How strongly can an electron–hole liquid bind?

Electrons of charge −1 and principal masses 1, 1 and 2 neutralize holes of charge 1 and principal masses 2, 2 and 20, in three dimensions, with Coulomb forces, in Hartree units. Both are fermions, whose numbers of flavours (spins and valleys, electrons first) are (1, 2), (2, 8), (6, 2), (8, 2) or (12, 4). We bound e, the least energy per hole over all numbers of particles.

The ratios of lower to upper bounds come from the printed numbers, and are rounded up.

Freeze one species, and let the other, with ν flavours and density ρ, move among them. By the Lieb–Thirring inequality its kinetic energy is at least K∫ρ^(5/3), with K = 0.3(6π²/(1.456ν))^(2/3)/m, where the geometric mean mass m is 1.26 for electrons and 4.309 for holes. Each step is rounded to the safe side.

Baxter's inequality bounds the whole Coulomb energy by −pΣ1/Dᵢ, Dᵢ being a moving particle's distance to the nearest frozen one, and p = 3. Add and subtract μ for each moving particle. Minimizing over ρ, the well (p/r − μ)₊ around each frozen particle costs at most w/√μ, with w = (π²/2)(0.6/K)^(3/2)p³. So e ≥ −μ − w/√μ.

Flavours | (1, 2) | (2, 8) | (6, 2) | (8, 2) | (12, 4)
electrons move: K | 2.815 | 1.773 | 0.8527 | 0.7039 | 0.5372
w | 13.12 | 26.23 | 78.65 | 104.9 | 157.3
best μ | 3.50 | 5.56 | 11.6 | 14.0 | 18.4
e ≥ | −10.6 | −16.7 | −34.7 | −42.1 | −55.1
holes move: K | 0.5187 | 0.2058 | 0.5187 | 0.5187 | 0.3267
w | 165.8 | 663.3 | 165.8 | 165.8 | 331.7
best μ | 19.0 | 47.9 | 19.0 | 19.0 | 30.2
e ≥ | −57.1 | −144 | −57.1 | −57.1 | −90.6

Thomas–Fermi theory keeps the screening. By Teller's theorem its molecules lie above their separate atoms. For an atom of charge z, any screened potential zχ(br)/r with χ(0) = 1 gives E ≥ −1.6π(0.6/K)^(3/2)z^(5/2)I/√b − z²bJ/2, with I = ∫χ^(5/2)dy/√y and J = ∫χ′²dy. The best b turns that into −cz^(7/3)/K.

χ(y) | I, a Beta function | J | c ≤
(1 − y)⁷, cut at 1 | B(1/2, 37/2) = 0.4149 | 49/13 | 2.287
(1 − y)⁸, cut at 1 | B(1/2, 21) = 0.3891 | 64/15 | 2.283
(1 + y)^(−9/2) | B(1/2, 43/4) = 0.5469 | 81/40 | 2.235
(1 + y)^(−11/2) | B(1/2, 53/4) = 0.4915 | 121/48 | 2.239

By the Lieb–Oxford inequality, exchange and correlation gain at most 1.64∫ρ^(4/3). A share x of the kinetic energy caps that at 1.64²/(4xK) for each moving particle. So e ≥ −a/(1 − x) − s/x, which at best is −(√a + √s)², with the atoms' a = 2.235/K and s = 0.6724/K. Finally, split H = (T₁ + θV) + (T₂ + (1 − θ)V) to use both kinetic energies. Bounds −A and −B go with the coupling's square, so e ≥ −θ²A − (1 − θ)²B, or −AB/(A + B) at best.

Flavours | (1, 2) | (2, 8) | (6, 2) | (8, 2) | (12, 4)
electrons move: a | 0.7940 | 1.261 | 2.622 | 3.176 | 4.161
s | 0.2389 | 0.3793 | 0.7886 | 0.9553 | 1.252
e ≥ | −1.91 | −3.03 | −6.29 | −7.62 | −9.98
holes move: a | 4.309 | 10.87 | 4.309 | 4.309 | 6.842
s | 1.297 | 3.268 | 1.297 | 1.297 | 2.059
e ≥ | −10.4 | −26.1 | −10.4 | −10.4 | −16.5
electrons' θ, by Teller | 0.84 | 0.90 | 0.62 | 0.58 | 0.62
e ≥, both, by Baxter | −8.95 | −15.0 | −21.6 | −24.3 | −34.3
e ≥, both, by Teller | −1.62 | −2.72 | −3.92 | −4.40 | −6.22

From above, distant excitons with a spherical 1s orbital and the direction-averaged reduced mass 60/71 give e ≤ −0.4225. Fermi seas at hole density n give tn^(2/3) − un^(1/3), or −u²/(4t) at best.

Flavours | (1, 2) | (2, 8) | (6, 2) | (8, 2) | (12, 4)
t, kinetic | 4.284 | 2.544 | 1.762 | 1.571 | 1.110
u, exchange | 1.583 | 1.148 | 1.169 | 1.122 | 0.9280
e ≤, seas | −0.146 | −0.129 | −0.193 | −0.200 | −0.193
best lower/best upper | 3.84 | 6.44 | 9.28 | 10.5 | 14.8

So the matter is stable, and its binding is known to within a factor that runs from 3.84 to 14.8.